Barta's bound for the Heisenberg model on a 14-site fragment of the body-centred cubic lattice

For 14 spins 1/2, H = Σ Sᵢ·Sⱼ over 22 bonds: 1–2, 1–3, 2–4, 2–6, 2–7, 3–5, 3–6, 3–8, 4–9, 4–10, 5–9, 5–12, 5–13, 6–9, 6–10, 6–13, 6–14, 7–10, 7–11, 7–14, 8–13, 8–14. Bound the lowest energy E with total Sᶻ = 1, and the step from E to the lowest energy with Sᶻ = 2.

Bounds are rounded outwards (lower ones down, upper ones up) unless marked “about”. Errors and the step's range come from the printed bounds.

Rotating the sublattice {1,4…8} by π about z (Marshall) makes every exchange element −1/2, so E ≥ min Hψ/ψ for any ψ > 0 on the 3003 configurations with 6 spins down. By Lieb–Mattis the ground state has spin (8 − 6)/2 = 1, so E is its energy. If a counts antiparallel bonds, ψ = 1 has Hψ/ψ = 5.5 − a. As a is at most 22 and averages 22×2×6×8/(14×13) = 1056/91, −16.5 ≤ E ≤ −6.104.

Take ψ = tᵃ with t = 1.24. Exchanging an antiparallel bond's spins adds −½t^(the change in a) to the diagonal energy. The worst configuration at each a:
a | configurations | down spins of the worst | Hψ/ψ
22 | 1 | {1,4…8} | −5.5 − ½(2t⁻³ + 6t⁻⁴ + 6t⁻⁵ + 2t⁻⁶ + 4t⁻⁷ + 2t⁻⁸) ≥ −9.215
20 | 1 | {2,3,9,10,13,14} | −4.5 − ½(4t⁻³ + 8t⁻⁴ + 2t⁻⁵ + 4t⁻⁷ + 2t⁻⁸) ≥ −8.205
19 | 4 | {1,4,5,6,8,11} | −4 − ½(t³ + 3t⁻² + 2t⁻³ + 3t⁻⁴ + 5t⁻⁵ + 2t⁻⁶ + 2t⁻⁷ + t⁻⁸) ≥ −8.527
18 | 18 | {2,4…8} | −3.5 − ½(t⁴ + t⁻¹ + 2t⁻² + 4t⁻³ + 4t⁻⁴ + 6t⁻⁵) ≥ −8.654
17 | 30 | {2,4,5,6,8,11} | −3 − ½(2t² + t + 1 + 2t⁻² + 4t⁻³ + 3t⁻⁴ + 4t⁻⁵) ≥ −8.674
16 | 53 | {2,5…9} | −2.5 − ½(2t² + t + 4t⁻¹ + 2t⁻² + 5t⁻³ + 2t⁻⁴) ≥ −8.656
15 | 146 | {1,5,7,8,9,10} | −2 − ½(2t³ + 4 + 4t⁻¹ + 4t⁻² + t⁻³) ≥ −9.083
14 | 253 | {2,3,4,5,7,8} | −1.5 − ½(2t⁴ + 6 + 6t⁻¹) ≥ −9.284
13 | 406 | {3,4,5,7,8,10} | −1 − ½(t⁵ + t⁴ + t² + t + 4 + 5t⁻¹) ≥ −9.053
12 | 581 | {3,4,5,8,10,11} | −0.5 − ½(t⁴ + 2t³ + 2t² + 2t + 2 + 3t⁻¹) ≥ −8.577
11 | 628 | {3,5,6,9,10,14} | −½(t⁶ + t³ + 2t² + 5t + 2) ≥ −8.409
10 | 462 | {3,4,5,8,9,11} | 0.5 − ½(t⁵ + t⁴ + 2t³ + 3t² + 2t + 1) ≥ −8.101
9 | 242 | {3,5,6,9,10,13} | 1 − ½(t⁶ + t⁵ + 2t³ + 3t² + t + 1) ≥ −7.617
8 | 124 | {2,4,6,9,10,13} | 1.5 − ½(t⁶ + t⁵ + 2t³ + 3t² + t) ≥ −6.617
7 | 46 | {1,2,4,7,10,12} | 2 − ½(t⁶ + t⁵ + 2t⁴ + 2t³ + t) ≥ −6.175
6 | 6 | {2,4,7,10,11,12} | 2.5 − ½(2t⁵ + 2t⁴ + t³ + t²) ≥ −4.518
5 | 2 | {1,2,4,7,10,11} | 3 − ½(t⁶ + 2t⁵ + 2t⁴) ≥ −4.114
So E ≥ −9.284. Raising t worsens the row a = 14, and lowering it a = 22. Numerically, those values of a hold 12% and 23% of the true state's weight.

For comparison, H is the sum of the stars of 2, 3, 4 and 6 bonds around {1,4…8}, with the minima −(2 + 2)/4, −(3 + 2)/4, −(4 + 2)/4 and −(6 + 2)/4, so E ≥ −1 − 2×1.25 − 2×1.5 − 2 = −8.5.

The eigenvector certifies −7.89004 ≤ E ≤ −7.89003. Barta's and Rayleigh's bounds, each optimized, with parameters counted after symmetry and errors relative to that upper end:
  tᵃ (1 parameter): −9.265 (17%) and −7.459 (5.5%)
  a factor per bond and site (18 parameters, 0.2 s): −8.456 (7.2%) and −7.756 (1.7%)
  + pairs at distance 2 (37 parameters, 0.3 s): −8.267 (4.8%) and −7.815 (0.95%)
  + all pairs (48 parameters, 0.3 s): −8.214 (4.1%) and −7.826 (0.81%)
Rayleigh's best t is about 1.324, and at its unrounded value Barta's bound is about −10.4.

With 5 spins down, such functions give [−7.501, −7.103]. So by them alone the step lies between −7.501 + 7.826 = 0.325 and −7.103 + 8.214 = 1.111. That sector's eigenvector certifies [−7.13888, −7.13887], and the two eigenvectors narrow the difference to [0.75115, 0.75117].